Freezing one spin at a time: a lower bound for quinoline in the Hubbard model

The molecule is C₉H₇N, with the SMILES c1ccc2ncccc2c1. Its 10 heavy atoms, numbered in that order, have one π orbital each, and the 11 bonds are 1–2–…–10, 1–10 and 4–9. The Hamiltonian is H = −t Σ hᵢⱼ + Σ εᵢnᵢ + U Σ nᵢ↑nᵢ↓, where hᵢⱼ = Σσ (c†ᵢσ cⱼσ + h.c.) hops along a bond. Here t = 1 and U = 1, so energies are in units of t. The site energy εᵢ is −0.5 on nitrogen 5, and 0 elsewhere.

We bound E₀, the lowest energy of this finite lattice model with 10 π electrons, from below using only 10×10 matrices.

Bounds are rounded outwards (lower ones down, upper ones up), unless marked “about”. Gaps and percentages come from the printed numbers.

The Hückel levels are −2.363, −1.669, −1.384, −1, −0.703, 0.527, 1, 1.232, 1.593 and 2.267, so 10 free electrons close a shell below a gap of 1.230. Minimizing the one-body part and the interaction separately gives about −14.24. From above, the best determinant found gives −11.725 and a Lanczos vector of spin 0 over 63,504 determinants gives E₀ ≤ −11.888, a correlation energy of 0.163.

Every multiplet has a state with five electrons of each spin. Write H = H↑ + H↓, where H↑ has the up spins' one-body terms and half of the interaction. The down electrons don't move in H↑ (a Falicov–Kimball model), so its minimum is found by freezing them on five atoms, raising those by 0.5, and filling the lowest five levels. H↓ has the same minimum. There are 252 patterns, and all were bounded in interval arithmetic in 0.02 s. These are the lowest eight and the highest two. A bond is cut if just one of its ends holds a frozen electron.

frozen on | equivalent patterns | bonds cut | moving electrons there | energy ≥
{2, 4, 6, 8, 10} | 1 | 11 | 1.87 | −6.0601
{1, 2, 4, 6, 8} | 1 | 9 | 2.00 | −6.0227
{3, 4, 6, 8, 10} | 1 | 9 | 2.01 | −6.0196
{1, 3, 4, 6, 8} | 1 | 9 | 2.02 | −6.0157
{1, 4, 6, 8, 10} | 1 | 9 | 2.03 | −6.0150
{2, 6, 8, 9, 10} | 1 | 7 | 2.03 | −6.0139
{2, 4, 6, 8, 9} | 1 | 8 | 2.04 | −6.0135
{4, 6, 8, 9, 10} | 1 | 6 | 2.05 | −6.0115
{1, 4, 5, 9, 10} | 1 | 4 | 2.35 | −5.8842
{1, 2, 3, 5, 10} | 1 | 4 | 2.40 | −5.8682

With {2, 4, 6, 8, 10} frozen, the filled levels are −2.135, −1.449, −1.171, −0.781 and −0.524, and the next is 0.862. No pattern cuts more than its 11 bonds. Before rounding, the filled levels add up to the table's first energy, so E₀ ≥ 2×(−6.0601) = −12.1202. That closes 90% of the distance from −14.24 to the upper bound and leaves 142% of the correlation energy.

Nothing yet makes the frozen and the moving electrons share one density, as the two spins do at Sᶻ = 0 in any multiplet. Adding Σ wᵢ(nᵢ↑ − nᵢ↓) to H↑ and subtracting it from H↓ leaves H unchanged, and keeps the halves mirror images. A moving electron now pays wᵢ and a frozen one −wᵢ. The table gives densities per spin and atom for the pattern above, each rounded on its own, and tuned values of w, with w₁ = 0.

atom | frozen | moving | trial state | w
1 | 0 | 0.61 | 0.50 | 0
2 | 1 | 0.39 | 0.50 | 0
3 | 0 | 0.62 | 0.50 | 0.01
4 | 1 | 0.39 | 0.49 | 0.01
5 | 0 | 0.71 | 0.58 | 0.1
6 | 1 | 0.35 | 0.47 | 0.01
7 | 0 | 0.61 | 0.50 | 0
8 | 1 | 0.36 | 0.48 | 0
9 | 0 | 0.59 | 0.50 | 0
10 | 1 | 0.38 | 0.50 | 0

lowest patterns now | bonds cut | filled levels' sum ≥ | Σw over the pattern | energy ≥
{2, 4, 6, 8, 10} | 11 | −5.9763 | 0.02 | −5.9963
{4, 5, 6, 8, 10} | 7 | −5.8751 | 0.12 | −5.9951
{2, 4, 5, 6, 10} | 7 | −5.8723 | 0.12 | −5.9923
{1, 3, 5, 7, 9} | 11 | −5.8816 | 0.11 | −5.9916
{2, 5, 6, 8, 10} | 8 | −5.8810 | 0.11 | −5.9910
{2, 4, 5, 6, 8} | 7 | −5.8699 | 0.12 | −5.9899

So E₀ ≥ 2×(−5.9963) = −11.9926, and the gap shrinks by 55%, to 64% of the correlation energy. For other U and electron numbers N the same steps give:

U | N | a lowest pattern at w = 0 | bonds cut | E₀ ≥ | with tuned w | E₀ ≤ (determinant)
−4 | 10 | {1, 3, 5, 7, 9} | 11 | −28.133 | −27.826 | −26.016
0.5 | 10 | {2, 4, 6, 8, 10} | 11 | −13.116 | −13.054 | −12.980
2 | 10 | {2, 4, 6, 8, 10} | 11 | −10.463 | −10.237 | −9.218
4 | 10 | {2, 4, 6, 8, 10} | 11 | −8.133 | −7.803 | −5.628
8 | 10 | {2, 4, 6, 8, 10} | 11 | −5.605 | −5.187 | −3.198
16 | 10 | {2, 4, 6, 8, 10} | 11 | −3.590 | −3.122 | −1.868
1 | 8 | {1, 3, 8, 10} | 6 | −11.681 | −11.453 | −11.187
1 | 12 | {1, 2, 4, 6, 7, 9} | 8 | −10.051 | −9.750 | −9.519